The Neumann gap of a polyomino of 18 squares

A B C · · ·
D E F · · G
H I J K L M
N O P Q R ·

With ∂ψ/∂n = 0 on the boundary of these 18 unit squares, the continuum −∇² has λ₁ = 0. Bound λ₂. Where is its eigenfunction steepest?

Bounds are rounded outwards (lower ones down, upper ones up). Widths come from the printed bounds.

Let m be the mean of ψ on a square. Over adjacent pairs, Σ(m − m′)² ≤ ∫|∇ψ|², and the variance within the squares is at most ∫|∇ψ|²/π². Adding the variances between and within them gives 1/λ₂ ≤ 1/a + 1/π², where a is the gap of the squares' graph Laplacian.

Dropping AD, BE, DH, EI, NO, OP, PQ and QR leaves a tree. Join every pair of squares by its path. By Cauchy–Schwarz, 18/a is at most the largest total length of the paths through one link.

link | smaller side | sizes | each side's summed distances to it | total length
FJ | ABCDEF | 6, 12 | 9, 24 | 6×12 + 12×9 + 6×24 = 324
JK | GKLMQR | 6, 12 | 9, 24 | 6×12 + 12×9 + 6×24 = 324
KL | GLMR | 4, 14 | 4, 37 | 4×14 + 14×4 + 4×37 = 260
IJ | HINO | 4, 14 | 4, 31 | 4×14 + 14×4 + 4×31 = 236
CF | ABC | 3, 15 | 3, 39 | 3×15 + 15×3 + 3×39 = 207
BC | AB | 2, 16 | 1, 54 | 2×16 + 16×1 + 2×54 = 156
LM | GM | 2, 16 | 1, 52 | 2×16 + 16×1 + 2×52 = 152
HI | HN | 2, 16 | 1, 46 | 2×16 + 16×1 + 2×46 = 140
EF | DE | 2, 16 | 1, 42 | 2×16 + 16×1 + 2×42 = 132
AB | A | 1, 17 | 0, 70 | 17 + 70 = 87
GM | G | 1, 17 | 0, 68 | 17 + 68 = 85
HN | N | 1, 17 | 0, 62 | 17 + 62 = 79
DE | D | 1, 17 | 0, 58 | 17 + 58 = 75
LR | R | 1, 17 | 0, 54 | 17 + 54 = 71
IO | O | 1, 17 | 0, 48 | 17 + 48 = 65
KQ | Q | 1, 17 | 0, 44 | 17 + 44 = 61
JP | P | 1, 17 | 0, 38 | 17 + 38 = 55

So a ≥ 1/18 and λ₂ ≥ 0.0552. The full Laplacian has the diagonal (2, 3, 2, 3, 4, 3, 1, 3, 4, 4, 3, 3, 2, 2, 3, 3, 3, 2). With 0.168 taken off it, the pivots are 1.83, 2.29, 1.39, 2.11, 2.44, 1.28, 0.832, 2.05, 2.12, 1.62, 2.22, 2.38, 0.210, 0.621, −3.79, 4.82, 2.36, 0.018. Only O's is negative, so a > 0.168 and λ₂ ≥ 0.165. From above, try a bilinear ψ with these corner values:

−11 −10  −9  −9   ·   ·   ·
−10 −10  −8  −7   ·  22  22
 −9  −8  −5   0  10  19  21
 −8  −7  −3   3  10  15  20
 −7  −6  −2   4  10  12   ·

Summed from A to R, ∫|∇ψ|² = (4 + 16 + 16 + 16 + 76 + 220 + 34 + 12 + 88 + 220 + 456 + 334 + 120 + 12 + 102 + 222 + 256 + 96)/6 = 1150/3, ∫ψ² = (3784 + 3088 + 2458 + 3088 + 2200 + 1006 + 15892 + 2310 + 1234 + 166 + 1416 + 6724 + 12714 + 1770 + 780 + 120 + 1768 + 5016)/36 = 32767/18 and ∫ψ = 7/4. Without its mean, ψ gives λ₂ ≤ 0.211. On triangles of diameter h, Crouzeix–Raviart elements with Liu's correction, and conforming linear ones, give these lower and upper bounds:

h | edges | lower | upper | width/upper | time
1 | 119 | 0.180 | 0.211 | 15% | 10 ms
1/2 | 454 | 0.188 | 0.201 | 6.5% | 20 ms
1/4 | 1772 | 0.1921 | 0.1966 | 2.3% | 50 ms
1/8 | 7000 | 0.1934 | 0.1952 | 0.92% | 0.3 s (also bounding λ₃ to λ₆)

As the last mesh also gives λ₃ ≥ 0.628, the level is simple. An accurate trial state spends these percentages of its kinetic energy in each square, uncertified:

<1  1  1  ·  ·  ·
 1  2  7  ·  ·  2
 1  4 12 19 15  6
 1  4  9 10  5  ·

J, K and L take 46% of it, on 17% of the area.